Ground-state bootstrap of a double well coupled to two harmonic modes

On the whole of ℝ³, with ħ = 1, H = ½(p_x² + p_y² + p_z²) + V and
  V = 0.5(x² − 2)² + 0.5(y − x)² + 0.25(z − x/2)².
Bound the ground energy E₀ on both sides.

Bounds, including derived ones, are rounded outwards (lower ones down, upper ones up). Widths, growth factors and percentages come from the printed numbers, and keep two significant digits.

Expanded, V = 0.5x⁴ − 1.4375x² − xy − 0.25xz + 0.5y² + 0.25z² + 2. The ground state is invariant under (x, y, z) → (−x, −y, −z). The partial derivatives of V are
  V_x = 2x³ − 2.875x − y − 0.25z
  V_y = −x + y
  V_z = −0.25x + 0.5z
Stationarity, ⟨[H, O]⟩ = 0, gives
  O = xp_x: ⟨p_x²⟩ = 2⟨x⁴⟩ − 2.875⟨x²⟩ − ⟨xy⟩ − 0.25⟨xz⟩
  O = yp_y: ⟨p_y²⟩ = −⟨xy⟩ + ⟨y²⟩
  O = zp_z: ⟨p_z²⟩ = −0.25⟨xz⟩ + 0.5⟨z²⟩
  O = xp_y − yp_x: −2⟨x³y⟩ − ⟨x²⟩ + 3.875⟨xy⟩ + ⟨y²⟩ + 0.25⟨yz⟩ = 0
  O = xp_z − zp_x: −2⟨x³z⟩ − 0.25⟨x²⟩ + 3.375⟨xz⟩ + ⟨yz⟩ + 0.25⟨z²⟩ = 0
So E₀ = ⟨ε⟩, with ε = 1.5x⁴ − 2.875x² − 2xy − 0.5xz + y² + 0.5z² + 2.

Every state has ⟨O†O⟩ ≥ 0, and the ground state also has ⟨O†[H, O]⟩ ≥ 0, as O cannot lower its energy. For O = ∂_x + W, with a polynomial W, these are ⟨P⟩ ≥ 0 and ⟨N⟩ ≥ 0, where
  P = xV_x + W² − W_x, N = ½V_xx − 2WV_x + 0.5|∇W|², and likewise in the other variables.

From below:
  O = ∂_x + 0.8x − 0.6y − 0.2z: P₁ = 2x⁴ − 2.235x² − 1.96xy − 0.57xz + 0.36y² + 0.24yz + 0.04z² − 0.8
  O = ∂_y − 0.6x + 0.7y − 0.1z: P₂ = 0.36x² − 1.84xy + 0.12xz + 1.49y² − 0.14yz + 0.01z² − 0.7
  O = ∂_z − 0.2x − 0.1y + 0.6z: P₃ = 0.04x² + 0.04xy − 0.49xz + 0.01y² − 0.12yz + 0.86z² − 0.6
  ε − 0.5P₁ − 0.5P₂ − 0.5P₃ = 0.5x⁴ − 1.9575x² − 0.12xy − 0.03xz + 0.07y² + 0.01yz + 0.045z² + 3.05
This equals 1 + Σ vᵀGv, where the positive pivots of G's Gaussian elimination show that it is a sum of squares:
  v = (x², 1), G = [0.5, −1.00875; −1.00875, 2.05], pivots ≈ 0.50, 0.015
  v = (z, y, x), G = [0.045, 0.005, −0.015; 0.005, 0.07, −0.06; −0.015, −0.06, 0.06], pivots ≈ 0.045, 0.069, 0.0060
Hence E₀ ≥ 1.

Give weight 1 to x and weight 2 to y, z and each momentum. Both conditions, for all O up to a total weight, and stationarity, for products of two such O, form a semidefinite program in the moments. Its least and greatest ⟨H⟩ bound E₀, and its duals are checked exactly. The width between the bounds is relative to the zero-point energy, E₀ − min V ≈ 2.15.

constraints | free moments | lower | upper | width | seconds
⟨V⟩ with position moments only | 7 | 0 | none | — | 0.02
weight 2, without ⟨O†[H, O]⟩ ≥ 0 | 6 | 1.11 | none | — | 0.03
weight 2 (8 operators) | 6 | 1.11 | 2.55 | 0.67 | 0.05
weight 3 (14 operators) | 15 | 1.99 | 2.55 | 0.26 | 0.09
weight 4 (35 operators) | 31 | 2.1427 | 2.184 | 0.019 | 0.5
weight 5 (56 operators) | 69 | 2.14563 | 2.1480 | 0.0011 | 3
weight 6 (112 operators) | 107 | 2.14575383 | 2.14575387 | 1.9×10⁻⁸ | 26

Trial states give E₀ ≤ 2.235 (Hartree product) and E₀ ≤ 2.14575403 (34 oscillator states a variable). The bootstrap's upper bound passes the first at weight 4.

With constraints left out at weight 5, each bound's distance from the opposite end of the best interval, [2.14575383, 2.14575387], grows by the factor in brackets:

restriction | lower | upper
momenta appear in no product | 2.02 (×1000) | 2.49 (×150)
no O above weight 2 mixes variables | 2.129 (×140) | 2.208 (×28)
⟨O†O⟩ only without momenta | 2.1442 (×13) | 2.164 (×8.1)
⟨O†[H, O]⟩ ≥ 0 only to weight 4, stationarity kept | 2.1427 (×25) | 2.184 (×17)
no O of weight 5 acts on x | 2.1427 (×25) | 2.184 (×17)

The same constraints bound other means. The further columns are uncertified.

mean of | certified at weight 5 | a loose optimum at weight 2, without ⟨O†[H, O]⟩ ≥ 0 | Hartree product state
x² | [1.4461, 1.4517] | 2.02 | 1.59
y² | [1.658, 1.670] | 2.09 | 1.87
z² | [0.9804, 0.9839] | 1.08 | 1.05
xy | [1.2253, 1.2340] | 1.70 | 1.37
yz | [0.5615, 0.5678] | 0.77 | 0.69
xz | [0.5871, 0.5924] | 0.81 | 0.69
x⁴ | [3.266, 3.284] | 4.07 | 3.67
p_x² | [1.0025, 1.0106] | 0.43 | 1.22

The covariance of x and y is in [1.2253, 1.2340], so they are correlated. O = x + 0.54y + 0.28z − 0.11x³ has zero mean, ⟨O[H, O]⟩ ≤ 0.3857 and ⟨O²⟩ ≥ 2.8438, so E₁ − E₀ ≤ 0.136 (diagonalization gives 0.093). A Gaussian with variances 0.19, 0.5 and 0.71, centred at (−1.2, −1.2, −0.6), gives E₀ ≤ 2.271, above the best upper bound by 5.8% of the zero-point energy.